Proving the ground-state spin of a seven-site cluster with 12 bonds as a hopping varies

The seven sites have one orbital each, and the 12 bonds are 1–2–3–4–5–6, 1–4, 1–5, 1–7, 2–4, 2–6, 2–7 and 3–7. The Hamiltonian is H = −t Σ hᵢⱼ + U Σ nᵢ↑nᵢ↓, where hᵢⱼ = Σσ (c†ᵢσ cⱼσ + h.c.) hops along a bond. Here t = −1 and U = 8, so energies are in units of |t|.

Let H(λ) be this Hamiltonian with the hopping on 1–7 and 3–4 multiplied by λ. E(S) is the finite model's lowest energy with eight electrons and total spin S. Which spin is lowest at each point of 0.2 ≤ λ ≤ 2?

Lower bounds are rounded down, intervals where the spin is proved are rounded inwards, and those that contain a crossing outwards. Percentages come from the printed intervals.

Values on a grid prove nothing in between, but each E is a minimum of functions linear in λ, and so is concave. It therefore lies above the chord through any two lower bounds, between their points, and below the straight line ⟨H(λ)⟩ of any one trial state, whose slope is that state's hopping energy on the scaled bonds per unit λ. The lower bounds below come from verified Cholesky factorizations (the numbers of multiplets are 490 for S = 0 and 588 for S = 1; 1.2 s in all), and the lines from the lowest state at each point, rounded upwards.

λ | E(0) ≥ | line above E(0) | E(1) ≥ | line above E(1) | other spins ≥
0.2 | 3.1532 | 3.0938 + 0.2978λ | 3.2439 | 3.206 + 0.1903λ | 4.0126
0.5 | 3.1988 | 3.2138 − 0.0297λ | 3.2317 | 3.676 − 0.8882λ | 3.8307
0.54 | 3.1964 | 3.2461 − 0.0918λ | 3.1959 | 3.6841 − 0.9039λ | 3.7986
0.6 | 3.1878 | 3.3049 − 0.1949λ | 3.1410 | 3.6969 − 0.9264λ | 3.7479
1 | 2.8812 | 3.9471 − 1.0658λ | 2.7439 | 3.7977 − 1.0537λ | 3.3562
1.4 | 2.3233 | 4.9706 − 1.8908λ | 2.3002 | 3.9301 − 1.164λ | 2.8992
1.43 | 2.2659 | 5.0322 − 1.9343λ | 2.2652 | 3.942 − 1.1725λ | 2.8627
1.5 | 2.1272 | 5.171 − 2.0291λ | 2.1824 | 3.9716 − 1.1927λ | 2.7763
2 | 0.9808 | 6.0006 − 2.5098λ | 1.0760 | 6.1198 − 2.5218λ | 2.0922

The lines above E(0) from λ = 1.5 and 2 meet at λ ≈ 1.72582, at a height of 1.6691. The nearest rival chord, under E(1), is at 1.6827 there and clears both ends too, so S = 0 on that whole interval. Between λ = 0.2 and 0.5, the chord under E(1) minus the line 3.0938 + 0.2978λ above E(0) goes from 0.09054 to −0.0110, which gives S = 0 from 0.2 up to 0.467. The points were chosen one at a time, each near the middle of a long stretch that was still open. Using every interval's chords and the lines from its two ends, they decide this much:

point added | proved | share of the range left open
0.2 and 2 | S = 0 on (0.2, 0.26) and (1.93, 2) | 93%
1 | S = 0 on (0.2, 0.29) and (1.89, 2); S = 1 on (0.81, 1.16) | 69%
1.5 | S = 0 on (0.2, 0.29) and (1.44, 2); S = 1 on (0.81, 1.32) | 36%
0.5 | S = 0 on (0.2, 0.53) and (1.44, 2); S = 1 on (0.64, 1.32) | 13%
1.4 | S = 0 on (0.2, 0.534) and (1.433, 2); S = 1 on (0.631, 1.428) | 5.7%
0.6 | S = 0 on (0.2, 0.537) and (1.433, 2); S = 1 on (0.543, 1.428) | 0.61%
0.54 | S = 0 on (0.2, 0.5392) and (1.4327, 2); S = 1 on (0.5396, 1.4286) | 0.25%
1.43 | S = 0 on (0.2, 0.5392) and (1.4313, 2); S = 1 on (0.5396, 1.4307) | 0.056%

The singlet and the triplet cross somewhere in 0.5392 ≤ λ ≤ 0.5396. At λ = 0.54 their lines' slopes are −0.0918 and −0.9039, so raising λ favours the triplet. The triplet and the singlet cross somewhere in 1.4307 ≤ λ ≤ 1.4313. At λ = 1.43 their lines' slopes are −1.1725 and −1.9343, so raising λ favours the singlet.